Raising a 2-RDM bound without knowing the answer: the valence electrons of SiN⁺ at 3.20 Å

SiN⁺, with its nuclei 3.20 Å apart along z. We keep 8 electrons in 8 localized ROHF/cc-pVDZ orbitals of the triplet, and freeze the other 12. Filled in the mean field: 1 = s(N), 2 = s(Si), 3 = πx(Si–N). Half filled: 4 = σ(Si–N), 5 = py(N). Empty: 6 = πx*(Si–N), 7 = py(Si), 8 = σ*(Si–N).

H = Σ h_pq E_pq + ½ Σ (pq|rs)(E_pq E_rs − δ_qr E_ps), where E_pq = a_p†a_q + b_p†b_q, and a and b annihilate up and down electrons. Our bounds are for this finite model, defined by these rounded integrals, with h_pq = h_qp, (pq|rs) = (qp|rs) = (rs|pq) and all others zero. Repulsion integrals under 6 were replaced by their mean field. All energies are in millihartree.
h11 = −4092, h22 = −2437, h33 = −3154, h44 = −3103, h55 = −3617, h66 = −2459, h77 = −2064, h88 = −2685, h12 = −15, h14 = 43, h18 = 142, h24 = −134, h28 = −127, h36 = 664, h48 = 664, h57 = 61
(11|11) = 681, (11|22) = 165, (11|33) = 521, (11|44) = 486, (11|55) = 668, (11|66) = 293, (11|77) = 161, (11|88) = 363, (22|22) = 438, (22|33) = 212, (22|44) = 235, (22|55) = 160, (22|66) = 329, (22|77) = 384, (22|88) = 313, (33|33) = 448, (33|44) = 391, (33|55) = 497, (33|66) = 297, (33|77) = 198, (33|88) = 320, (44|44) = 415, (44|55) = 464, (44|66) = 281, (44|77) = 217, (44|88) = 345, (55|55) = 706, (55|66) = 281, (55|77) = 158, (55|88) = 347, (66|66) = 318, (66|77) = 289, (66|88) = 296, (77|77) = 374, (77|88) = 277, (88|88) = 342
(13|13) = 98, (14|14) = 88, (15|15) = 136, (16|16) = 35, (18|18) = 51, (23|23) = 19, (24|24) = 27, (26|26) = 62, (27|27) = 82, (28|28) = 54, (34|34) = 19, (35|35) = 25, (36|36) = 138, (38|38) = 13, (45|45) = 23, (46|46) = 10, (47|47) = 7, (48|48) = 151, (56|56) = 9, (58|58) = 14, (67|67) = 16, (68|68) = 15, (78|78) = 15
(11|14) = −21, (11|18) = −38, (11|24) = 29, (11|28) = 21, (11|36) = −216, (11|48) = −222, (11|57) = −22, (22|14) = 24, (22|24) = −13, (22|36) = 94, (22|48) = 99, (22|57) = 7, (33|14) = −13, (33|18) = −24, (33|24) = 20, (33|28) = 19, (33|36) = −145, (33|48) = −129, (33|57) = −13, (44|14) = −14, (44|18) = −13, (44|24) = 23, (44|28) = 22, (44|36) = −105, (44|48) = −120, (44|57) = −11, (55|14) = −29, (55|18) = −32, (55|24) = 27, (55|28) = 20, (55|36) = −204, (55|48) = −209, (55|57) = −24, (66|14) = 7, (66|18) = −10, (66|28) = 9, (66|36) = 8, (77|14) = 21, (77|24) = −8, (77|28) = 6, (77|36) = 74, (77|48) = 78, (77|57) = 7, (88|14) = 12, (88|18) = −18, (88|24) = 10, (88|28) = 13, (88|36) = −30, (88|48) = −30
(13|16) = −59, (13|46) = 7, (14|18) = −61, (14|28) = 6, (14|36) = 22, (14|48) = 28, (15|17) = −6, (15|45) = −11, (15|58) = −7, (18|36) = 12, (18|48) = 10, (23|26) = 34, (24|28) = 37, (24|36) = −14, (24|48) = −12, (34|38) = −9, (34|46) = −7, (34|68) = 12, (35|56) = −15, (36|48) = 122, (36|57) = 11, (37|67) = 9, (38|46) = 11, (45|58) = −16, (47|78) = 9, (48|57) = 12

We want a good lower bound on the energy E of the lowest triplet, and will compare with a trial state only at the end. The variational 2-RDM (two-electron reduced density matrix) lower bound, or bootstrap, is a semidefinite program. Its unknowns are the one- and two-body moments (expectation values), and it minimizes ⟨H⟩ under conditions that the true state meets. The moments that it finds, the minimizer, need not be those of any state. They can be taken real, and averaged over spin rotations and the changes of orbitals' signs that leave H unchanged. For an open shell, averaging over rotations makes the program smaller but the bound weaker. We start with the sum rules ⟨N⟩ = 8, ⟨E_pq N⟩ = 8⟨E_pq⟩ and ⟨S²⟩ = 2, and with ⟨O†O⟩ ≥ 0 for every O that removes two electrons (the P condition), adds two (Q) or moves one (G). At each step we try further conditions, going on to larger ones, up to a limit, if none gains much. We shortlist them by their results, and from that list keep the cheapest that gains at least half as much as the best.

For orbital 1, say, α1 = a1†a1, β1 = b1†b1, α1′ = 1 − α1, n1 = E11, m1 = 2 − n1, q1 = n1 − 1, S1 is its spin, and z1, s1 and d1 project on zero, single and double occupation. Numbers are computed in floating point unless they are called proved. Proved bounds are rounded outwards. Unproved energies and gains can be off by 1 in their last digit, as we round them so that they add up. Working uses the printed numbers, an expectation value given without working uses the unrounded moments, and a 0 may be a small number rounded.

Step 1. P, Q and G give −16404.677. We show a few of the moments, rounded, in units of 10⁻⁴.
moment | meaning | minimizer
n7 | electrons in py(Si) | 7987
n8 | electrons in σ*(Si–N) | 3134
n6 | electrons in πx*(Si–N) | 2403
q4n8 | excess electrons in σ(Si–N) times electrons in σ*(Si–N) | −2910
n7n8 | electrons in py(Si) times electrons in σ*(Si–N) | 2726
q3n6 | excess electrons in πx(Si–N) times electrons in πx*(Si–N) | −2020
S3·S7 | spin correlation of πx(Si–N) and py(Si) | −4744
S5·S7 | spin correlation of py(N) and py(Si) | −3616
S3·S5 | spin correlation of πx(Si–N) and py(N) | 2037
E63 | an electron from πx(Si–N) to πx*(Si–N) | −3607
E84 | an electron from σ(Si–N) to σ*(Si–N) | −2448
E62² | a pair from s(Si) to πx*(Si–N) | −2387

Erdahl's T1 condition is ⟨O†O + OO†⟩ ≥ 0 for any sum O of products of three annihilators. The three-body terms cancel. T2 is like T1, but for products of a creator followed by two annihilators. The negative eigenvalues of the whole T1 matrix, over spin orbitals, add up to −14579 in those units, with most weight on products of the orbitals 347 (14%), 457 (9%), 268 (6%) and 258 (4%). Those of T2 add up to −71381, led by 7†57 (4%), 7†37 (3%), 3†47 (3%) and 5†47 (2%).

To find the numbered tests, we scan thousands of simple inequalities at the minimizer, and pick a few that it breaks, favouring short ones with a large estimated gain.

(1) While σ(Si–N) holds one electron, the other orbitals have spin ½ or 3/2, to make 1 in all. Then S4·S = ½(S² + S4² − (S − S4)²) is 1 or −½. So S4·S ≤ s4.
⟨S4·S⟩ = ⟨¾ s4 + S1·S4 + S2·S4 + S3·S4 + S4·S5 + S4·S6 + S4·S7 + S4·S8⟩ = ¾(6677) + (−13) + (−49) + 1196 + 1804 + 445 + 84 + (−103) ≈ 8372
⟨s4 − S4·S⟩ = 6677 − 8372 = −1695, which is impossible.

(2) The spin of py(Si) can couple to s(Si) only while that holds one electron, and S2·S7 is −¾ in a singlet and ¼ in a triplet. So S2·S7 ≤ ¼ s2.
⟨¼ s2 − S2·S7⟩ = ¼(95) − 254 ≈ −230, which is impossible.

T2′ extends T2 by letting each of its two squares add its own single annihilators, on any of the same orbitals, to O. Braces limit O to some orbitals. Three sets in braces give the orbitals for each of O's three factors. Doublet or quartet limits O to that spin. We can ask that a few orbitals have a positive reduced density matrix, with only the electron numbers and spins that the other orbitals can complete. Its higher moments are new unknowns, shared with any other condition on those orbitals.
A condition's cost is its number of Lagrange multipliers: one for an equation or inequality, and r(r + 1)/2 for each spin block with r rows, which makes 6304 for P, Q and G. Its least eigenvalue is that of its matrix at the current minimizer, in the moments' units, with a row for each distinct product of operators. Its gain is the rise in the bound when we add it and solve again. A density matrix has a row for each allowed state. Higher moments are chosen to make the least eigenvalue as large as possible, even where kept conditions share them.
To search for good orbitals for a type of condition, we estimate the gains of many choices, solve with up to three of the most promising, and list the best. Other candidates may just take the orbitals of a numbered test. In all we solve with 11 conditions, and list 7.
condition | cost | least eigenvalue | gain
(1) alone | 1 | – | 0.826
(2) for every choice of orbitals | 56 | – | 1.707
density matrix of {2,5,7} | 105 | −29 | 2.236
doublet T2 on {4,7,8}†{5}{2,4,5,7,8} | 378 | −717 | 1.888
density matrices of {1,2,7}, {2,4,7}, {2,5,7} and {2,7,8} | 420 | −29 | 2.959
T1 on {1,4,5,7,8} | 875 | −838 | 2.077
T2′ on {4,7,8}†{4,5}{4,5,7,8} | 1110 | −868 | 2.046
We keep (2) for every choice of orbitals, and the bound rises to −16402.970.

Step 2. From here on we mostly pick moments that have changed a lot, or that a test below depends on.
moment | meaning | last minimizer | minimizer
m1 | holes in s(N) | 99 | 96
q5n7 | excess electrons in py(N) times electrons in py(Si) | −446 | −507
S2·S5 | spin correlation of s(Si) and py(N) | −155 | −20
S2·S7 | spin correlation of s(Si) and py(Si) | 254 | 32
E84 | an electron from σ(Si–N) to σ*(Si–N) | −2448 | −2629

The negative eigenvalues of T1 add up to −14888, led by 347 (13%), 268 (10%), 457 (8%) and 248 (3%). Those of T2 add up to −69848, led by 7†37 (4%), 7†57 (3%), 3†47 (3%) and 8†37 (2%).

(3) W = 2 S1·S8 + S1·S4 vanishes unless s(N) has an unpaired electron. If only orbital 8 has one too, W ≥ −3/2, and if only 4 has, W ≥ −¾. If both have, W is ¾ in the quartet and −¾ ± ½√3 in the doublets. So, rounding down, W ≥ −(13/8) s1.
⟨(13/8) s1 + 2 S1·S8 + S1·S4⟩ = (13/8)(18) + 2(−23) + (−13) = −29.75, which is impossible.

(4) X = q5 + n7, the electrons in py(N) and py(Si) less 1, takes integer values, so X² ≥ X.
⟨X⟩ = ⟨q5 + n7⟩ = −54 + 7553 = 7499
⟨X²⟩ = ⟨1 + n7 − s5 + 2 d7 + 2 q5n7⟩ = 10000 + 7553 − 9826 + 2(31) + 2(−507) = 6775
⟨½X(X − 1)⟩ = ½(6775) − ½(7499) = −362, which is impossible.

We solve with 13 conditions, and list 9.
condition | cost | least eigenvalue | gain
density matrix of {5,7} | 15 | −45 | 0.249
density matrix of {1,4,8} | 105 | −9.5 | 0.687
T1 on {4,5,7,8} | 220 | −791 | 1.503
T2 on {1,2,3,4,6,8}†{5,7}{5,7} | 321 | −806 | 1.854
(3) for every choice of orbitals | 336 | – | 0.122
density matrices of {1,2,7}, {2,4,7}, {2,5,7} and {2,7,8} | 420 | −15 | 1.384
T2′ on {3,6}†{4,8}{5,7} | 442 | −1466 | 2.491
density matrix of {4,5,7,8} | 943 | −23 | 3.332
quartet T1 | 1596 | −171 | 0.275
We keep T2 on {1,2,3,4,6,8}†{5,7}{5,7}, and the bound rises to −16401.116.

Step 3.
moment | meaning | last minimizer | minimizer
S3·S4 | spin correlation of πx(Si–N) and σ(Si–N) | 1152 | 1229
S4·S6 | spin correlation of σ(Si–N) and πx*(Si–N) | 386 | 446
S4·S7 | spin correlation of σ(Si–N) and py(Si) | 67 | −631
S7·S8 | spin correlation of py(Si) and σ*(Si–N) | 62 | −270
E34E86 | electrons from σ(Si–N) to πx(Si–N) and from πx*(Si–N) to σ*(Si–N) | −2655 | −2411

The negative eigenvalues of T1 add up to −10638, led by 347 (13%), 268 (10%), 248 (5%) and 457 (5%).

(5) Let T = S2 + S4, the spin of s(Si) and σ(Si–N), and R = S − T. They must couple to spin 1, so T·S = ½(S² + T² − R²) is 0 if T² = 0, and otherwise has these ranges: T² = ¾, −½ to 1; T² = 2, −1 to 2. So 4 T² − 3 T·S ≥ 0.
⟨T²⟩ = ⟨¾ s2 + ¾ s4 + 2 S2·S4⟩ = ¾(134) + ¾(6826) + 2(−8) = 5204
⟨T·R⟩ = ⟨S1·S2 + S2·S3 + S2·S5 + S2·S6 + S2·S7 + S2·S8 + S1·S4 + S3·S4 + S4·S5 + S4·S6 + S4·S7 + S4·S8⟩ = −5 + (−50) + 33 + 33 + 33 + 8 + (−7) + 1229 + 1706 + 446 + (−631) + (−106) = 2689
With T·S = T² + T·R, ⟨4 T² − 3 T·S⟩ = ⟨T² − 3 T·R⟩ = 5204 − 3(2689) = −2863, which is impossible.

We solve with 7 conditions, and list 5.
condition | cost | least eigenvalue | gain
(5) alone | 1 | – | 0.452
density matrix of {2,4,8} | 105 | −15 | 1.560
T1 on {2,3,4,6,8} | 875 | −262 | 2.602
density matrix of {4,5,7,8} | 943 | −12 | 2.520
quartet T1 | 1596 | −83 | 0.101
We keep the density matrix of {2,4,8}, and the bound rises to −16399.556.

Step 4.
moment | meaning | last minimizer | minimizer
m2 | holes in s(Si) | 1038 | 918
n7 | electrons in py(Si) | 7760 | 8391
q4 | excess electrons in σ(Si–N) | −748 | −1212
n6n8 | electrons in πx*(Si–N) times electrons in σ*(Si–N) | 815 | 631
E63 | an electron from πx(Si–N) to πx*(Si–N) | −3337 | −3452

The negative eigenvalues of T1 add up to −9665, led by 347 (14%), 268 (10%), 457 (4%) and 248 (4%). Those of T2 add up to −47144, led by 7†37 (4%), 7†57 (3%), 3†47 (3%) and 3†35 (2%).

(6) An odd number of electrons in s(Si), πx*(Si–N) and σ*(Si–N) leaves a net spin. With Y = m2 − 2 q5 − n6 − n8 + 1 and T = S2 − S6 − S8, Y + 2Tz is odd, so its square is at least 1, and averaging over rotations gives 3Y² + 4T² ≥ 3.
⟨Y²⟩ = ⟨5 + 3 m2 − 4 q5 − n6 − n8 + 2 z2 − 4 s5 + 2 d6 + 2 d8 − 4 m2q5 − 2 m2n6 − 2 m2n8 + 4 q5n6 + 4 q5n8 + 2 n6n8⟩ = 50000 + 3(918) − 4(−111) − 2759 − 2881 + 2(393) − 4(9743) + 2(311) + 2(596) − 4(−19) − 2(1235) − 2(1286) + 4(−233) + 4(−306) + 2(631) = 5326
⟨T²⟩ = ⟨¾ s2 + ¾ s6 + ¾ s8 − 2 S2·S6 − 2 S2·S8 + 2 S6·S8⟩ = ¾(131) + ¾(2138) + ¾(1688) − 2(33) − 2(−28) + 2(−82) ≈ 2794
⟨3Y² + 4T² − 3⟩ = 3(5326) + 4(2794) − 30000 = −2846, which is impossible.

We solve with 7 conditions, and list 5.
condition | cost | least eigenvalue | gain
(6) alone | 1 | – | 0.058
density matrices of {1,4,8}, {2,3,6} and {4,5,7} | 315 | −24 | 1.883
T1 on {2,3,4,6,8} | 875 | −232 | 1.900
T2′ on {3,4,7,8}†{5}{2,3,4,5,6,7,8} | 2511 | −545 | 2.246
doublet T2 on {2,3,4,7,8}†{3,5}{2,4,5,8} | 2850 | −416 | 1.720
We keep the density matrices of {1,4,8}, {2,3,6} and {4,5,7}, and the bound rises to −16397.673.

Step 5.
moment | meaning | last minimizer | minimizer
n7 | electrons in py(Si) | 8391 | 8770
s3 | πx(Si–N) singly occupied | 7780 | 7814
q3n7 | excess electrons in πx(Si–N) times electrons in py(Si) | −1909 | −2146
S4·S7 | spin correlation of σ(Si–N) and py(Si) | −822 | −1231
E84 | an electron from σ(Si–N) to σ*(Si–N) | −3091 | −3225

The negative eigenvalues of T2 add up to −34879, led by 7†37 (3%), 3†35 (2%), 7†57 (2%) and 4†37 (2%).

(7) X = q3 + n7, the electrons in πx(Si–N) and py(Si) less 1, takes integer values, so X² ≥ X.
⟨X⟩ = ⟨q3 + n7⟩ = −1797 + 8770 = 6973
⟨X²⟩ = ⟨1 + n7 − s3 + 2 d7 + 2 q3n7⟩ = 10000 + 8770 − 7814 + 2(11) + 2(−2146) = 6686
⟨½X(X − 1)⟩ = ½(6686) − ½(6973) = −143.5, which is impossible.

We solve with 7 conditions, and list 5.
condition | cost | least eigenvalue | gain
density matrix of {3,7} | 15 | −18 | 0.037
density matrix of {2,3,4,8} | 943 | −4.3 | 1.113
doublet T2 on {3,4,7,8}†{5,8}{3,5,7} | 990 | −181 | 0.576
T2′ on {3,4,7,8}†{5}{2,3,4,5,6,7,8} | 2511 | −354 | 1.663
T2 on {3,4,5,7,8}†{3,6}{2,3,5,7} | 3480 | −540 | 1.477
We keep the density matrix of {2,3,4,8}, and the bound rises to −16396.560.

Step 6.
moment | meaning | last minimizer | minimizer
n7 | electrons in py(Si) | 8770 | 9094
S3·S7 | spin correlation of πx(Si–N) and py(Si) | −4552 | −4744
S6·S8 | spin correlation of πx*(Si–N) and σ*(Si–N) | −74 | −35
E63 | an electron from πx(Si–N) to πx*(Si–N) | −3605 | −3730
E83E64 | electrons from πx(Si–N) to σ*(Si–N) and from σ(Si–N) to πx*(Si–N) | −730 | −937

The negative eigenvalues of T1 add up to −7055, led by 347 (13%), 268 (4%), 557 (4%) and 337 (4%). Those of T2 add up to −32818, led by 7†37 (3%), 7†57 (3%), 4†37 (3%) and 3†47 (3%).

(8) This tests the amplitude for moving two electrons from πx(Si–N) and σ(Si–N) to πx*(Si–N) and σ*(Si–N) with the T1 operators u = a2b6a8, v = a2a3b4, w = a2b3a4 and x = a2a6b8, writing (u,v) for ⟨u†v + vu†⟩.
(u,u) = ⟨α2β6α8 + α2′β6′α8′⟩ = ⟨½ m2 − ¼ m2n6 − ¼ m2n8 + ¼ n6n8 − ⅓ S2·S6 + ⅓ S2·S8 − ⅓ S6·S8⟩ = 76
(v,v) = ⟨α2α3β4 + α2′α3′β4′⟩ = ⟨¼ + ¼ q3 + ¼ q4 − ¼ m2q3 − ¼ m2q4 + ¼ q3q4 + ⅓ S2·S3 − ⅓ S2·S4 − ⅓ S3·S4⟩ = 1227
(w,w) = ⟨α2β3α4 + α2′β3′α4′⟩ = ⟨¼ + ¼ q3 + ¼ q4 − ¼ m2q3 − ¼ m2q4 + ¼ q3q4 − ⅓ S2·S3 + ⅓ S2·S4 − ⅓ S3·S4⟩ = 1211
(x,x) = ⟨α2α6β8 + α2′α6′β8′⟩ = ⟨½ m2 − ¼ m2n6 − ¼ m2n8 + ¼ n6n8 + ⅓ S2·S6 − ⅓ S2·S8 − ⅓ S6·S8⟩ = 126
(u,v) = ⟨−a8†b6†b4a3⟩ = ⟨−⅙ E63E84 − ⅓ E83E64⟩ = 236
(u,w) = ⟨a8†b6†b3a4⟩ = ⟨⅓ E63E84 + ⅙ E83E64⟩ = −4
(u,x) = ⟨−a6†b8†b6a8⟩ = ⟨⅔ S6·S8⟩ = −23
(v,w) = ⟨−a3†b4†b3a4⟩ = ⟨⅔ S3·S4⟩ = 907
(v,x) = ⟨a6†b8†b4a3⟩ = ⟨⅓ E63E84 + ⅙ E83E64⟩ = −4
(w,x) = ⟨−a6†b8†b3a4⟩ = ⟨−⅙ E63E84 − ⅓ E83E64⟩ = 236
For O = 2u − v + w − x, (O,O) = 4(76) + 1227 + 1211 + 126 − 4(236) + 4(−4) − 4(−23) − 2(907) + 2(−4) − 2(236) = −294, which is impossible.

We solve with 9 conditions, and list 6.
condition | cost | least eigenvalue | gain
(8) alone | 1 | – | 0.102
(8) with any coefficients | 10 | −44 | 0.116
T2′ on {3,6}†{4,8}{7,8} | 321 | −544 | 0.757
T1 on {2,3,4,6,8} | 875 | −116 | 0.920
T2′ on {3,4,7,8}†{5}{2,3,4,5,6,7,8} | 2511 | −386 | 1.532
T2 on {3,4,5,7,8}†{3,6}{2,3,5,6,7} | 3870 | −573 | 1.329
We keep T1 on {2,3,4,6,8}, and the bound rises to −16395.640.

Step 7.
moment | meaning | last minimizer | minimizer
m2 | holes in s(Si) | 817 | 790
n7 | electrons in py(Si) | 9094 | 8666
q4 | excess electrons in σ(Si–N) | −1487 | −1101
m2n7 | holes in s(Si) times electrons in py(Si) | 563 | 842
E84² | a pair from σ(Si–N) to σ*(Si–N) | −821 | −1238

The negative eigenvalues of T1 add up to −5913, led by 347 (14%), 357 (5%), 458 (4%) and 278 (4%). Those of T2 add up to −25924, led by 7†37 (4%), 4†37 (3%), 3†47 (3%) and 7†34 (3%).

(9) This tests the amplitude for moving two electrons from σ(Si–N) and py(N) to s(Si) and py(Si) with the T1 operators u = a2a7b7, v = a4a5b7 and w = a4b5a7.
(u,u) = ⟨α2α7β7 + α2′α7′β7′⟩ = ⟨½ m2 + d7 − ½ m2n7⟩ = −11, which is already impossible
(v,v) = ⟨α4α5β7 + α4′α5′β7′⟩ = ⟨¼ − ¼ q4 − ¼ q5 + ¼ q4q5 + ¼ q4n7 + ¼ q5n7 + ⅓ S4·S5 − ⅓ S4·S7 − ⅓ S5·S7⟩ = 4538
(w,w) = ⟨α4β5α7 + α4′β5′α7′⟩ = ⟨¼ − ¼ q4 − ¼ q5 + ¼ q4q5 + ¼ q4n7 + ¼ q5n7 − ⅓ S4·S5 + ⅓ S4·S7 − ⅓ S5·S7⟩ = 2698
(u,v) = ⟨a2†a7†a5a4⟩ = ⟨⅙ E24E75 − ⅙ E74E25⟩ = −375
(u,w) = ⟨−a2†b7†b5a4⟩ = ⟨−⅓ E24E75 − ⅙ E74E25⟩ = 248
(v,w) = ⟨−a5†b7†b5a7⟩ = ⟨⅔ S5·S7⟩ = −2391
For O = 19u + v − w, (O,O) = 361(−11) + 4538 + 2698 + 38(−375) − 38(248) − 2(−2391) = −15627, which is impossible.

We solve with 8 conditions, and list 6.
condition | cost | least eigenvalue | gain
T1 on {2,4,5,7} | 220 | −86 | 0.089
density matrix of {2,4,5,7} | 943 | −5.0 | 0.639
density matrices of {3,5,6,7} and {4,5,7,8} | 1886 | −9.4 | 1.957
T2′ on {3,4,7,8}†{5}{2,3,4,5,6,7,8} | 2511 | −360 | 1.524
doublet T2 on {2,3,4,5,7,8}†{3,6}{3,4,5,6,7} | 4656 | −683 | 1.323
T2 on {3,4,5,7,8}†{3,6}{3,4,5,6,7,8} | 6085 | −710 | 1.611
We keep the density matrices of {3,5,6,7} and {4,5,7,8}, and the bound rises to −16393.683.

We stop here, at our limit of seven steps.

How much is still missing? The bound has risen by 10.994, while the sum of T2's negative eigenvalues, in units of 10⁻³, has gone from −7138 to −988. But that sum can't see what T2 itself misses, so a small one doesn't mean a small gap. To know, we need an upper bound.
A configuration lists the number of electrons in each orbital. The upper bound comes from a trial state, here the lowest triplet eigenvector, at −16389.146. Its main configurations, with their weights rounded down, are 22111010 56.7%, 22101011 17.1%, 22011110 16.8%, 22001111 4.9%, 20111210 0.80%, 20111012 0.60%. So the gap was 15.531 and is now 4.537, with 71% of it closed.

These seven additions cost 4501. Leaving out each addition in turn would lose 2.591, 0.070, 0.000, 0.384, 0.326, 1.103 and 1.957. So the density matrix of {2,4,8} could now be dropped. For comparison, P, Q and G would leave 5.983 with all of T1 at a cost of 15792, or 0.844 with all of T2′ at a cost of 164856.

For the member of the multiplet with Sz = S, which S₊ annihilates, instead of the average over rotations, P, Q and G alone would cost 18200 and leave an energy gap of 8.716.

For the conditions that we kept, the Lagrange multipliers write H as a constant plus terms with nonnegative expectation values (a sum-of-squares certificate, too long to print). Rounding them and the trial state, checking in exact arithmetic and rounding the result outwards proves −16393.684 ≤ E ≤ −16389.146.
Evaluating the certificate in the trial state shows where the remaining gap is, rounded so as to add up: 0.202 in P, 0.986 in Q, 1.228 in G, 0.229 in (2) for every choice of orbitals, 0.112 in T2 on {1,2,3,4,6,8}†{5,7}{5,7}, 0.026 in the density matrix of {2,4,8}, 0.140 in the density matrices of {1,4,8}, {2,3,6} and {4,5,7}, 0.234 in the density matrix of {2,3,4,8}, 0.216 in T1 on {2,3,4,6,8} and 1.164 in the density matrices of {3,5,6,7} and {4,5,7,8}.